The order of the low levels of LiHeH⁴⁺ (isosceles triangle with apex angle 45°, R = 1.25 bohr)

Two electrons move in the continuum around fixed nuclei: Li and He are each a distance R from H, at an angle of 45°, where R = 1.25. In atomic units Ĥ = h₁ + h₂ + 1/r₁₂, with h = −∇²/2 − 3/r_Li − 1/r_H − 2/r_He. Energies omit the nuclear repulsion, 6/0.9567 + 2/1.25 + 3/1.25 ≈ 10.272. The point group is Cs, with Li at (0.44, 0, 0), H at (−0.49, −0.83, 0) and He at (−0.42, 0.42, 0). Levels are numbered 1¹A′, 2¹A′, … in each sector. How much of their order can be proved?

Bounds are rounded outwards (lower ones down, upper ones up). Gaps come from the printed numbers.

The states of h below −1.34 are counted by the eigenvalues above 1 of its Birman–Schwinger kernel. Expanding that in 1518 Sturmians, with a bound on the rest, shows that eigenvalue number 15 is at most 0.944, so there are only 14: 10×a′ + 4×a″. Gaussian orbitals |i⟩ approximate those, and 6×a′ + 3×a″ more allow for correlation. Bounds on their residuals prove h ≥ Σ eᵢ|i⟩⟨i| − 1.34(1 − P), where P projects on all 23. These are the main ones used below, with their radius about the centre of charge, their mean inverse distance from each kind of centre (which shows where they sit) and their e:

orbital | √⟨r²⟩ | ⟨1/r_Li⟩ | ⟨1/r_H⟩ | ⟨1/r_He⟩ | e
1a′ | 0.658 | 2.79 | 0.85 | 1.32 | −7.591
2a′ | 0.922 | 1.44 | 0.82 | 2.04 | −4.882
3a′ | 1.18 | 0.96 | 1.41 | 0.93 | −3.750
1a″ | 1.26 | 0.99 | 0.72 | 0.89 | −3.286
4a′ | 1.7 | 0.91 | 0.56 | 0.69 | −2.769

Without repulsion a configuration has its bare energy, the sum of its e. A state with an electron outside P is only known to lie above −7.591 − 1.34 = −8.931, a ceiling on every bound from these orbitals. Bazley's projection restores part of the repulsion: by Cauchy–Schwarz, 1/r₁₂ is at least the operator that is (Q r₁₂ Q)⁻¹ on a set Q of configurations and 0 elsewhere, so that replacement lowers every level. Here Q holds all 529 products, and the true Ĥ in the same space gives upper bounds (15 s). Each gap is relative to the level's distance below the one-electron ion at −7.590.

level | leading configuration (uncertified) | its bare energy | lower | upper | gap
1¹A′ | (1a′)² 97% | −7.591 − 7.591 = −15.182 | −13.655 | −13.541 | 1.9%
1³A′ | 1a′ 2a′ over 99% | −7.591 − 4.882 = −12.473 | −11.572 | −11.552 | 0.50%
2¹A′ | 1a′ 2a′ 95% | −7.591 − 4.882 = −12.473 | −11.180 | −11.064 | 3.3%
2³A′ | 1a′ 3a′ 98% | −7.591 − 3.750 = −11.341 | −10.538 | −10.521 | 0.58%
3¹A′ | 1a′ 3a′ 96% | −7.591 − 3.750 = −11.341 | −10.421 | −10.377 | 1.6%
1³A″ | 1a′ 1a″ 98% | −7.591 − 3.286 = −10.877 | −10.069 | −10.051 | 0.73%
1¹A″ | 1a′ 1a″ 95% | −7.591 − 3.286 = −10.877 | −9.963 | −9.919 | 1.9%
3³A′ | 1a′ 4a′ 97% | −7.591 − 2.769 = −10.360 | −9.690 | −9.675 | 0.72%
4¹A′ | 1a′ 4a′ 93% | −7.591 − 2.769 = −10.360 | −9.608 | −9.567 | 2.1%

The same calculation puts every other level at −9.189 or above, so exactly 5·1 + 4·3 = 17 states lie lower, counting each level's spin and spatial degeneracy. The proved order is 1¹A′ < 1³A′ < 2¹A′ < 2³A′ < 3¹A′ < 1³A″ < 1¹A″ < 3³A′ < 4¹A′.

Separate Temple–Lehmann bounds with correlated Gaussians narrow 1¹A′ to [−13.5500112, −13.5499540], 1³A′ to [−11.554256, −11.553967], 2¹A′ to [−11.0780, −11.0767], 3¹A′ to [−10.3866, −10.3836] and 1³A″ to [−10.055363, −10.054705].

Where one configuration makes up at least half of both a triplet and a singlet of the same symmetry, the best of these enclosures test Hund's rule. The means are those of the pure configuration in each spin:

configuration | levels | ⟨r₁₂⟩ | ⟨1/r₁₂⟩ | singlet − triplet | lower level
1a′ 2a′ | 1³A′, 2¹A′ | 1.22, 0.943 | 0.940, 1.48 | [0.475967, 0.477556] | triplet
1a′ 3a′ | 2³A′, 3¹A′ | 1.37, 1.24 | 0.847, 1.04 | [0.1344, 0.1544] | triplet
1a′ 1a″ | 1³A″, 1¹A″ | 1.36, 1.23 | 0.861, 1.05 | [0.091705, 0.136363] | triplet
1a′ 4a′ | 3³A′, 4¹A′ | 1.65, 1.60 | 0.714, 0.868 | [0.067, 0.123] | triplet